Ranking 4 shapes of H₆⁵⁺

Shape I: Sites 1–6 are fixed at (0,1,1), (1,1,0), (1,1,2), (2,1,1), (3,0,1) and (3,2,1), in units of 3.5/√2.
Shape II: Sites 1–6 are fixed at (0,2,0), (1,0,1), (1,1,0), (2,0,0), (2,1,1) and (3,2,1), in units of 3.5/√2.
Shape III: Sites 1–6 are fixed at (0,0,1), (0,1,0), (0,2,1), (1,1,1), (1,2,0) and (2,2,1), in units of 3.5/√2.
Shape IV: Sites 1–6 are fixed at (0,1,0), (1,0,0), (1,1,1), (2,2,1), (2,3,2) and (3,2,2), in units of 3.5/√2.
Each site holds a proton. An electron in ℝ³ has H = −½Δ − Σ Zᵢ/rᵢ in atomic units, Zᵢ being the 6 charges and rᵢ its distances to them. How do I, II, III and IV rank by the ground energy E, and by E + U with the nuclear repulsion U?

Bounds are rounded outwards (lower ones down, upper ones up). Differences and the percentage come from the printed bounds.

First, each one's point group, its repulsion, and the upper bound from an atomic orbital exp(−Zᵢrᵢ) on the best site:
I (C₂v): U = 6/3.5 + 3/√24.5 + 4/√36.75 + 2/√61.25 is in [3.235756, 3.235757]. Site 4 feels the potential 4/3.5 + 1/4.95 ≈ 1.34, and gives E ≤ −1.84.
II (C₂): U = 8/3.5 + 4/√36.75 + 2/7 + 1/√61.25 is in [3.359032, 3.359033]. Site 3 feels the potential 4/3.5 + 1/6.06 ≈ 1.31, and gives E ≤ −1.80.
III (Cs): U = 10/3.5 + 2/√24.5 + 2/√36.75 + 1/7 is in [3.733975, 3.733976]. Site 4 feels the potential 5/3.5 ≈ 1.43, and gives E ≤ −1.92.
IV (C₂h): U = 7/3.5 + 4/√36.75 + 2/√73.5 + 2/√85.75 is in [3.109093, 3.109094]. Site 3 feels the potential 3/3.5 + 2/6.06 ≈ 1.19, and gives E ≤ −1.68.

By Lieb's monotonicity theorem, E can't fall if none of the 15 distances shrinks.
E(III) ≤ E(II): sending III's sites 1–6 to II's 1, 2, 4, 3, 5, 6 stretches R₁₂ from 3.5 to 6.06, R₁₃ from 4.95 to 7, R₁₆ from 7 to 7.83, R₂₆ from 6.06 to 7, R₃₆ from 4.95 to 6.06 and R₄₆ from 3.5 to 6.06.

Write E = −k²/2. Relative to −½Δ + k²/2, each k/rᵢ has the eigenvalue 1/n on the nth shell of Sturmians (hydrogen orbitals with exponent k) about its site. Raising these to 1/(N+1) past shell N can only strengthen the attraction, and dropping them only weaken it, so finite matrices enclose E (Birman–Schwinger). The table has these enclosures, and how many of the 6 pairs they order.
N | I | II | III | IV | by E | by E+U | time
2 | [−3.56, −0.93] | [−3.57, −1.03] | [−3.57, −1.08] | [−3.56, −0.91] | 0 | 0 | 50 ms
4 | [−2.12, −1.47] | [−2.18, −1.58] | [−2.22, −1.75] | [−2.11, −1.34] | 0 | 0 | 60 ms
6 | [−1.92, −1.79] | [−1.99, −1.82] | [−2.084, −2.005] | [−1.85, −1.60] | 3 | 3 | 0.1 s
8 | [−1.885, −1.841] | [−1.956, −1.913] | [−2.066, −2.036] | [−1.785, −1.706] | 6 | 4 | 0.5 s
10 | [−1.876, −1.854] | [−1.948, −1.926] | [−2.060, −2.045] | [−1.771, −1.737] | 6 | 5 | 2.0 s

N = 10 leaves open I/IV in E + U. The ground state is invariant under its point group, and the same shells give a floor ρ under the second invariant level. So an invariant Gaussian trial function with variance σ² has Temple's E ≥ ⟨H⟩ − σ²/(ρ − ⟨H⟩).
I: 284 functions (10 s) give E ≤ ⟨H⟩ ≤ −1.867246 and σ² ≤ 2.24×10⁻⁵; with ρ = −1.68, E(I) ≥ −1.867246 − 2.24×10⁻⁵/0.187246 ≥ −1.86737.
IV: 195 functions (6.1 s) give E ≤ ⟨H⟩ ≤ −1.7575759 and σ² ≤ 1.85×10⁻⁵; with ρ = −1.53, E(IV) ≥ −1.7575759 − 1.85×10⁻⁵/0.2275759 ≥ −1.757658.

With the best bounds above, the differences in E are II − III in [0.097, 0.134], I − II in [0.058, 0.081] and IV − I in [0.10958, 0.10980]. So III < II < I < IV. The widest enclosure is 7.7% of the least difference between III and IV, 0.287342. The single orbitals wrongly put I below II. The differences in E + U are I − IV in [0.01686, 0.01708], II − I in [0.042, 0.065] and III − II in [0.240, 0.278]. So IV < I < II < III.